Bounds on the magnetization curve of the spin-1/2 Heisenberg antiferromagnet on the anisotropic kagome lattice, J = (2/3, 1)

Spins 1/2 sit on the infinite anisotropic kagome lattice. Its 2D cell has three sites (A, B1, B2), and B1(0,1) is B1 shifted by (0,1) cells. Each cell's six bonds form two symmetry classes:
class 1, J₁ = 2/3: A–B1, A–B1(0,1), A–B2, A–B2(−1,1) (making a connected net)
class 2, J₂ = 1: B1–B2, B1–B2(−1,0) (making chains)
H = Σ J Sᵢ·Sⱼ − h Σ Sᶻᵢ counts each bond once, with ħ = 1. Bound the ground-state energy per site e at every h ≥ 0, and the field h* at which all spins become polarized.

Decimal bounds and ranges are rounded outwards (lower ends down, upper ends up), the cone's coefficient of sin²θ up and its highest h down. Gaps and the trial energy's size come from the rounded bounds.

Let c₁, c₂ be the mean of ⟨S·S⟩ over each class, and m that of ⟨Sᶻ⟩, which by site letter is m = (1/3)m(A) + (2/3)m(B). Then e = (8/9)c₁ + (2/3)c₂ − hm. A piece with total spin T has Tᶻ ≤ T, so any rising line under its levels, plotted against T, is an operator inequality in Tᶻ. Averaged over the piece's symmetry copies, it holds for these means in any state. S₁, S₂, … are a piece's spins as listed, and a sum of spins shares its letter with its quantum number.

The bond A–B1 has levels −3/4, 1/4 at T = 0, 1, so c₁ ≥ max[−3/4, m(A) + m(B) − 3/4].
The bond B1–B2 likewise gives c₂ ≥ max[−3/4, 2m(B) − 3/4].
(a) On the triangle {A, B1, B2}, T = S₁+S₂+S₃ gives S₁·S₂ + S₁·S₃ + S₂·S₃ = (1/2)T(T+1) − 9/8. Its lowest level for each T is −3/4, 3/4 at T = 1/2, 3/2, and Tᶻ averages to m(A) + 2m(B). So
  2c₁ + c₂ ≥ max[−3/4, (3/2)m(A) + 3m(B) − 3/2].
(b) On the two-arm star {B1, B2, B2(−1,0)}, K = S₂+S₃ and T = S₁+K give S₁·K = (1/2)T(T+1) − (1/2)K(K+1) − 3/8. Its lowest level for each T is −1, 1/2 at T = 1/2, 3/2, and Tᶻ averages to 3m(B). So
  2c₂ ≥ max[−1, (9/2)m(B) − 7/4].

Minimizing e under these, with c₁ ≤ 1/4, c₂ ≤ 1/4, |m(A)| ≤ 1/2 and |m(B)| ≤ 1/2, gives a broken line:
h | optimal c₁, c₂ | optimal m(A), m(B) | e ≥
0 to 2 | −1/8, −1/2 | 1/4, 1/8 | −4/9 − (1/6)h
2 to 8/3 | 1/16, −1/2 | 1/2, 1/8 | −5/18 − (1/4)h
above 8/3 | 1/4, 1/4 | 1/2, 1/2 | 7/18 − (1/2)h
As e is concave in h, and its slope is at least −1/2, only the corners need proof, each by a positive combination of the inequalities:
  h = 0: e = (4/9)(2c₁ + c₂) + (2/9)c₂ ≥ −1/3 − 1/9 = −4/9
  h = 2: e = (2/9)(4c₁ + 2c₂ − 3m(A) − 6m(B)) + (2/9)c₂ ≥ −2/3 − 1/9 = −7/9
  h = 8/3: e = (2/9)(−m(A)) + (2/9)(c₂ − 2m(B)) + (2/9)(4c₁ + 2c₂ − 3m(A) − 6m(B)) ≥ −1/9 − 1/6 − 2/3 = −17/18

Trial states give upper bounds. In the cone state the spins have azimuth 0° at A, 110° at B1, 250° at B2 in every cell, and one polar angle θ. So e ≤ −0.2036 sin²θ + (7/18) cos²θ − (1/2)h cos θ, which is least at cos θ ≈ 0.4219 h, up to 1.
State 1 has B1 down and the rest up: c₁ = 0, c₂ = −1/4 and m = 1/6, so e ≤ −1/6 − (1/6)h.
State 2 has all spins up: c₁ = 1/4, c₂ = 1/4 and m = 1/2, so e ≤ 7/18 − (1/2)h.

The pieces are added one at a time below. Gaps are relative to 0.203, the size of the trial energy at h = 0. The last column is what the inequalities allow once e is at most the trial energy, before that is rounded.
h | e ≥ from bonds | with (a) | with (b) | e ≤ | gap | m over its saturated value
0 | −1.167 | −0.500 | −0.445 | −0.203 (cone) | 119% | ≤ 0.56
0.5 | −1.167 | −0.584 | −0.528 | −0.250 (state 1) | 137% | ≤ 0.65
1 | −1.167 | −0.667 | −0.612 | −0.333 (state 1) | 137% | ≤ 0.74
1.5 | −1.167 | −0.750 | −0.695 | −0.440 (cone) | 126% | ≤ 0.87
2 | −1.167 | −0.834 | −0.778 | −0.625 (cone) | 75% | 0.18 to 0.96
2.5 | −1.167 | −0.917 | −0.903 | −0.861 (state 2) | 21% | 0.33 to 1.00

Above h = 8/3 the lower bound equals the polarized state's energy, so h* ≤ 8/3 < 2.667. The cone is lower than that state up to h = 2.369. Small tilts εu, with u = 0, −1, 1 on A, B1, B2, do better. As Σ(uᵢ − uⱼ)² is 4 and 8 by class, they change a cell's energy by ε²/2 times hΣSᵢuᵢ² − ΣJSᵢSⱼ(uᵢ − uⱼ)² = h − 8/3, which is negative for h < 8/3. So h* = 8/3 exactly.